An exciton in a dielectric quantum well

Both carriers lie in the midplane of a slab of width L = 2, with 7/3 times its surroundings' permittivity, so v = 1/r + 2Σ 0.4ⁿ/√(r² + 4n²) over n ≥ 1. In excitonic units the relative motion in the continuum plane has H = −½∇² + V, with V = −v. Enclose E, the lowest level with angular momentum m = 1.

Bounds are rounded outwards (lower ones down, upper ones up), and coefficients so as to lower each tangent and raise the parabola. Gaps and percentages come from the printed numbers.

On radial functions, with measure r dr, H = −½(d²/dr² + (1/r)d/dr) + 0.5/r² + V. Near 0, v ≈ 1/r + 0.5108, and far out v ≈ (7/3)/r − (280/27)/r³. Since V ≥ −(7/3)/r, the Coulomb level with no nodes, n = 3/2, gives E ≥ −(7/3)²/(2·1.5²) = −98/81. V is convex in 1/r, so it lies above its tangent at r = 1.8, −0.253 − 1.266/r. Hence E ≥ −0.253 − 1.266²/(2·1.5²) ≥ −0.61. V is concave in r², so it lies below the parabola −0.977 + 0.03765r² that touches at r = 2.7. Its frequency is ω = √0.0753, so E ≤ −0.977 + 2ω ≤ −0.428.

The positive function ψ = r (r + 2.9)^(1.189) exp(−(323/300)r) has
  Hψ/ψ = V − 104329/180000 + 1/r + (568547/300000)/(r + 2.9) − 0.1123605/(r + 2.9)².
Interval arithmetic shows that this exceeds −0.584 everywhere, so by Barta's theorem E does too.
Some values, each from the unrounded v:
r | r·v | V | tangent | parabola | Hψ/ψ
0.07 | 1.04 | −14.8 | −18.3 | −0.977 | −0.465
0.2 | 1.10 | −5.51 | −6.58 | −0.975 | −0.489
0.6 | 1.30 | −2.16 | −2.36 | −0.963 | −0.540
1 | 1.47 | −1.47 | −1.52 | −0.939 | −0.567
2 | 1.77 | −0.884 | −0.886 | −0.826 | −0.581
3 | 1.94 | −0.647 | −0.675 | −0.638 | −0.576
6 | 2.16 | −0.360 | −0.464 | 0.378 | −0.562
10 | 2.25 | −0.225 | −0.380 | 2.79 | −0.559

Temple's E ≥ ⟨H⟩ − variance/(ρ − ⟨H⟩) needs a floor ρ under all but one level of m = 1. The tangent at r = 3.7, with n = 5/2, gives −0.0953 − 1.669²/(2·2.5²) ≥ −0.3182. That is used as ρ. The trial φ = r (1 + (1/3)r)exp(−r) has Hφ = r (−(1/6)r)exp(−r) + (V + 1/r)φ, so ⟨H⟩ ≈ 0.3269 − 0.9005 = −0.5736, the first term being kinetic, with variance 2.95e-4. Subtracting 2.95e-4/0.255 gives E ≥ −0.5748.

Lehmann's and Ritz's bounds from r (1 + (α − 2/3)r)exp(−αr), with a geometric sequence of α chosen afresh in each row. The moments (uncertified) are Ritz's, and the variance is that of the mixture with the highest Temple bound. Gaps are relative to the binding at the best upper bound.
functions | first α | ratio | ⟨r⟩ | ⟨v⟩ | variance | lower | upper | gap/binding | seconds, given the α
1 | 1 | – | 2.42 | 0.901 | 3.0e-4 | −0.5748 | −0.5735 | 0.0023 | 0.007
2 | 0.75 | 1.3 | 2.32 | 0.925 | 6.6e-5 | −0.57460 | −0.57433 | 4.7e-4 | 0.01
3 | 0.88 | 1.3 | 2.32 | 0.927 | 4.5e-7 | −0.5744167 | −0.5744149 | 3.1e-6 | 0.01
5 | 0.9 | 1.2 | 2.32 | 0.927 | 7.1e-8 | −0.57441567 | −0.57441543 | 4.2e-7 | 0.02

So −0.57441567 ≤ E ≤ −0.57441543. Half of the variance comes from r < 3.7 with one function, and from r < 1.6 with 5. Relative to the binding energy, the earlier lower bounds fall short of the best upper one by 111% (Coulomb), 6.2% (tangent) and 1.7% (Barta).

Some low levels:
m, level | tangent | parabola | lower | upper
0, 1 | −2.511 | −0.968 | −2.49429 | −2.49428
1, 1 | −0.61 | −0.428 | −0.57442 | −0.57441
0, 2 | −0.61 | −0.242 | −0.54244 | −0.54243
2, 1 | −0.3182 | −0.242 | −0.30375 | −0.30374
1, 2 | −0.3182 | −0.1526 | −0.27503 | −0.27502
0, 3 | −0.3182 | −0.1027 | −0.26090 | −0.26089
So 2p lies at least 0.0319 below 2s, with which 1/r makes it degenerate. The first two s levels' upper bounds give binding energies in the ratio 4.6, against 9 for 1/r.